Two bosons in a triple well, in one dimension

Two bosons (ħ = m = 1) move in the continuum on the whole line, in the potential v(x) = −2 exp(−(x + 2.5)²) − 2 exp(−x²) − 3 exp(−(x − 2.5)²). They have the Gaussian repulsion w(r) = 2 exp(−4r²). E is the lowest level, and E′ the second level.

Bounds, including those on v, orbital energies and Onsager's cost, are rounded outwards (lower ones down, upper ones up). Gaps come from the printed numbers.

Cutting the line at ±8 with Neumann conditions can only lower E, and v ≥ −0.001 outside. With one or two particles out there, their repulsion dropped and the rest bounded as below, the energy is at least −2.010 − 0.001 = −2.011 or −2 × 0.001 = −0.002. So a lower bound for |x| < 8 holds on the whole line, up to −2.011.

Inside the cuts, orbitals 1 to 5 have energies of at least −2.010, −1.370, −1.119, −0.428, −0.052. Dropping w gives E ≥ −2 × 2.010 = −4.020.

Onsager: w is positive definite, so the two particles with countercharges 0, 0.2 and 0.6 at −2.5, 0 and 2.5 have energy ≥ 0, self-terms included. In place of their repulsion, v gains 0.2w(|x|) + 0.6w(|x − 2.5|), at a cost of ½(2 + 0² + 0.2² + 0.6²)w(0) + 0.12w(2.5) ≤ 2.401. The new levels inside the cuts give E ≥ −2 × 1.450 − 2.401 = −5.301, worse than dropping w.

A preliminary trial state gives E ≤ −3.46. Bazley's inequality w ≥ P[P(w + c)⁻¹P]⁻¹P − c holds for any projection P and shift c > 0. If P keeps the orbital products with energy under the cutoff −3.46 + c, all others stay at or above −3.46, and a finite matrix gives the bound. For the orbitals (1,1) alone, ⟨w⟩ ≈ 0.784 would become 1/5.985 − 0.05 ≈ 0.117 at c = 0.05. The cutoff −3.41 keeps one state and gives −3.902. The best trial state's main configurations in the first eight orbitals have these uncertified weights.
orbitals | energy | in that matrix's lowest state | in the best trial state
(1,1) | −2 × 2.010 = −4.020 | 1.0000 | 0.5591
(1,2) | −2.010 − 1.370 = −3.380 | left out | 0.4055
(1,3) | −2.010 − 1.119 = −3.129 | left out | 0.0149
(2,3) | −1.370 − 1.119 = −2.489 | left out | 0.0026
(1,5) | −2.010 − 0.052 = −2.062 | left out | 0.0026
(1,4) | −2.010 − 0.428 = −2.438 | left out | 0.0024
(2,2) | −2 × 1.370 = −2.740 | left out | 0.0024
all others | – | under 0.0005 | 0.0105

Rayleigh–Ritz with walls at ±8 gives upper bounds, and gaps are relative to w's effect, 0.552.
c | cutoff | Neumann states | lower | upper | gap | time
0.05 | −3.41 | 1 | −3.91 | −3.23 | 123% | 20 ms
0.7 | −2.76 | 3 | −3.60 | −3.42 | 33% | 20 ms
1.5 | −1.96 | 8 | −3.518 | −3.439 | 14% | 20 ms
3 | −0.46 | 29 | −3.484 | −3.453 | 5.6% | 20 ms
5 | 1.54 | 72 | −3.474 | −3.460 | 2.5% | 30 ms
10 | 6.54 | 182 | −3.4692 | −3.4664 | 0.51% | 40 ms
30 | 26.54 | 604 | −3.468363 | −3.468319 | 0.0080% | 0.29 s
So −3.468363 ≤ E ≤ −3.468319. Removing one particle leaves one particle in [−2.00938, −2.00937], costing 1.458939 to 1.458993.

The same method encloses the other states.
state | bound without w (inside the cuts) | main orbitals and weight | lower | upper | minus E
second level | −3.380 | (1,2), 50% | −3.270745 | −3.270705 | [0.197574, 0.197658]
third level | −3.129 | (1,3), 74% | −3.007527 | −3.007479 | [0.460792, 0.460884]

Other repulsions give:
w | E | E′ − E
0.2 exp(−4r²) | [−3.94194, −3.94193] | [0.57027, 0.57029]
0.5 exp(−4r²) | [−3.83317, −3.83314] | [0.47173, 0.47178]
exp(−4r²) | [−3.67271, −3.67266] | [0.33077, 0.33084]
3 exp(−4r²) | [−3.40844, −3.40842] | [0.21668, 0.21673]